Ground-state bootstrap of a Kerr oscillator with four-photon driving

A bosonic mode a has, with no cut-off on the number of quanta,
  H = a†²a² + 2a†a + 0.25(a†⁴ + a⁴).
Bound its lowest eigenvalue E₀ on both sides.

Bounds are rounded outwards (lower ones down, upper ones up). Widths and growth factors come from the printed numbers, and keep two significant digits.

H conserves a†a modulo 4. Means are taken in a ground state, averaged over all phase rotations that fix H and complex conjugation, so they are real. The equation of motion is
  [a, H] = a†³ + 2a†a² + 2a
For y(m, n) = ⟨a†ᵐaⁿ⟩, stationarity is the recursion
  −n y(m + 3, n − 1) + 2(m − n) y(m + 1, n + 1) + m y(m − 1, n + 3) − 1.5n(n − 1) y(m + 2, n − 2) + (m − n)(m + n + 1) y(m, n) + 1.5m(m − 1) y(m − 2, n + 2) − n(n − 2)(n − 1) y(m + 1, n − 3) + m(m − 2)(m − 1) y(m − 3, n + 1) − 0.25n(n − 3)(n − 2)(n − 1) y(m, n − 4) + 0.25m(m − 3)(m − 2)(m − 1) y(m − 4, n) = 0
Some of its first cases, as ⟨[O, H]⟩ = 0, are
  O = a⁴: 8⟨a†a⁵⟩ + 4⟨a†³a³⟩ + 20⟨a⁴⟩ + 18⟨a†²a²⟩ + 24⟨a†a⟩ + 6 = 0
  O = a†a⁵: −⟨a⁸⟩ + 8⟨a†²a⁶⟩ + 5⟨a†⁴a⁴⟩ + 28⟨a†a⁵⟩ + 30⟨a†³a³⟩ + 60⟨a†²a²⟩ + 30⟨a†a⟩ = 0
No operator lowers the ground energy, so ⟨O†[H, O]⟩ ≥ 0:
  O = a: −⟨a⁴⟩ − 2⟨a†²a²⟩ − 2⟨a†a⟩ ≥ 0
  O = a†: ⟨a⁴⟩ + 2⟨a†²a²⟩ + 6⟨a†a⟩ + 2 ≥ 0
  O = a†a: −4⟨a⁴⟩ ≥ 0
  O = a²: −2⟨a†a⁵⟩ − 4⟨a†³a³⟩ − 3⟨a⁴⟩ − 6⟨a†²a²⟩ ≥ 0
  O = a†²: 2⟨a†a⁵⟩ + 4⟨a†³a³⟩ + 7⟨a⁴⟩ + 30⟨a†²a²⟩ + 48⟨a†a⟩ + 12 ≥ 0

For a short certificate, H equals −0.14 + 1.72(a†)(a) + v†Gv, where the positive pivots of G's Gaussian elimination show that it is a sum of squares:
  v = (a², a†²), G = [0.93, 0.25; 0.25, 0.07], pivots ≈ 0.93, 0.0028
    v†Gv = 0.25(a†⁴ + a⁴) + a†²a² + 0.28a†a + 0.14
So E₀ ≥ −0.14.

By themselves, squares O†O with O above degree 2 add nothing, since their leading terms can't cancel. They count in the rows that impose both ⟨O†O⟩ ≥ 0 and ⟨O†[H, O]⟩ ≥ 0. The table has the least and greatest ⟨H⟩ that the constraints allow, for all O up to a degree, from exactly checked semidefinite duals. The width between them is relative to 0.0810, the best upper bound's gain over the best coherent state, whose energy is about 0.

constraints | free moments | lower | upper | width | seconds
squares only | 3 | −0.1340 | none | — | 0.02
both, degree 2 | 4 | −0.1340 | 0.1831 | 3.9 | 0.05
both, degree 3 | 6 | −0.0824 | −0.0488 | 0.41 | 0.06
both, degree 4 | 7 | −0.0810303 | −0.081003 | 3.4×10⁻⁴ | 0.09
both, degree 5 | 9 | −0.0810233203 | −0.081023302 | 2.3×10⁻⁷ | 0.1

A trial state with 70 oscillator states gives E₀ ≤ −0.0810233188. With constraints left out at degree 4, each bound's distance from the opposite end of the best interval, [−0.0810233203, −0.0810233188], grows by the factor in brackets:

restriction | lower | upper
O above degree 2 only annihilates | −0.1163 (×5100) | 0.1603 (×12000)
O above degree 2 has at most one creation operator | −0.0887 (×1100) | 0.1603 (×12000)
⟨O†[H, O]⟩ ≥ 0 only to degree 3, stationarity kept | −0.0810303 (×1.0) | −0.081003 (×1.0)
⟨O†O⟩ only to degree 3 | −0.08120 (×25) | −0.0638 (×850)

With ⟨H⟩ at most the trial state's energy, the constraints bound other means, beside uncertified values.

mean of | certified at degree 4 | an optimum with squares only
a†a | [0.01828, 0.01831] | 0 within 10⁻⁴
a†²a² | [0.05850, 0.05857] | 0.15

The vacuum gives E₀ ≤ 0. On the Fock states |0⟩, |4⟩, |8⟩,
  H = [0, 0.5√6, 0; 0.5√6, 20, √105; 0, √105, 72],
and the vector (1, −0.07, 0.01) gives E₀ ≤ −0.08020.